Anticommutation bounds for the Γ model on a square prism

With Pauli matrices X, Y, Z on 8 sites, H is the sum of
−YᵢZⱼ − ZᵢYⱼ on i–j = 1–2, 3–4, 5–6, 7–8
−XᵢZⱼ − ZᵢXⱼ on i–j = 1–5, 2–3, 4–8, 6–7
−XᵢYⱼ − YᵢXⱼ on i–j = 1–4, 2–6, 3–7, 5–8
Bound its lowest eigenvalue E₀.

Bounds, including those on the stars' eigenvalues, are rounded outwards (lower ones down, upper ones up). Percentages come from the printed bounds.

The 24 terms alone give E₀ ≥ −24×1 = −24. If strings P anticommute in pairs, (Σ cP)² = Σ c². Split H into such groups, and add up their minima:
  −Y₁Z₂ − X₂Z₃ − Y₂X₆ ≥ −√3
  −Z₁Y₂ − X₁Z₅ − Y₁X₄ ≥ −√3
  −Y₃Z₄ − X₄Z₈ − X₁Y₄ ≥ −√3
  −Z₃Y₄ − Z₂X₃ − Y₃X₇ ≥ −√3
  −Y₅Z₆ − X₆Z₇ − X₂Y₆ ≥ −√3
  −Z₅Y₆ − Z₁X₅ − Y₅X₈ ≥ −√3
  −Y₇Z₈ − Z₄X₈ − X₅Y₈ ≥ −√3
  −Z₇Y₈ − Z₆X₇ − X₃Y₇ ≥ −√3
So E₀ ≥ −8×√3 ≥ −13.857.

Or split H into stars, each with half of each of one site's bonds. Their lowest eigenvalues are at least −1.708 for {1…8}, so E₀ ≥ −13.664.

From above, take a stabilizer state with X₁Y₄ = Y₁X₄ = X₂Y₆ = Y₂X₆ = X₃Y₇ = Y₃X₇ = X₅Y₈ = Y₅X₈ = +1. The other 16 terms average 0, as each anticommutes with one of these (Y₁Z₂ with X₁Y₄, Z₁Y₂ with X₁Y₄, Y₃Z₄ with X₁Y₄, Z₃Y₄ with Y₁X₄, Y₅Z₆ with X₂Y₆, Z₅Y₆ with Y₂X₆, Y₇Z₈ with Y₃X₇, Z₇Y₈ with X₃Y₇, …). So E₀ ≤ −8×1 = −8.

Diagonalization certifies −12.52551 ≤ E₀ ≤ −12.52550. Relative to that upper bound, the groups are 11% off, the stars 9.1% and the stabilizer state 36%. A moment bound minimizes ⟨H⟩ requiring only ⟨O†O⟩ ≥ 0, for O in the span of 1 and:
  the 24 single Paulis (39 moments after symmetry): no gain over −24
  the 24 terms, knowing only which anticommute (Lovász): E₀ ≥ −13.857, 11% off
  the terms, with their true products (36 moments): E₀ ≥ −13.857, 11% off
  + all strings on a site or bond (435 moments, 0.8 s): E₀ ≥ −12.894, 2.9% off
  + products of touching terms (747 moments, 3 s): E₀ ≥ −12.579, 0.43% off
  + products of any two terms (1459 moments, 23 s): E₀ ≥ −12.52620, 0.0056% off

Uncertified means of each type of term:
term | Lovász | last relaxation | a ground state
YZ | 0.577 | 0.624 | 0.624
ZY | 0.577 | 0.624 | 0.624
XZ | 0.577 | 0.471 | 0.471
ZX | 0.577 | 0.471 | 0.471
XY | 0.577 | 0.471 | 0.471
YX | 0.577 | 0.471 | 0.471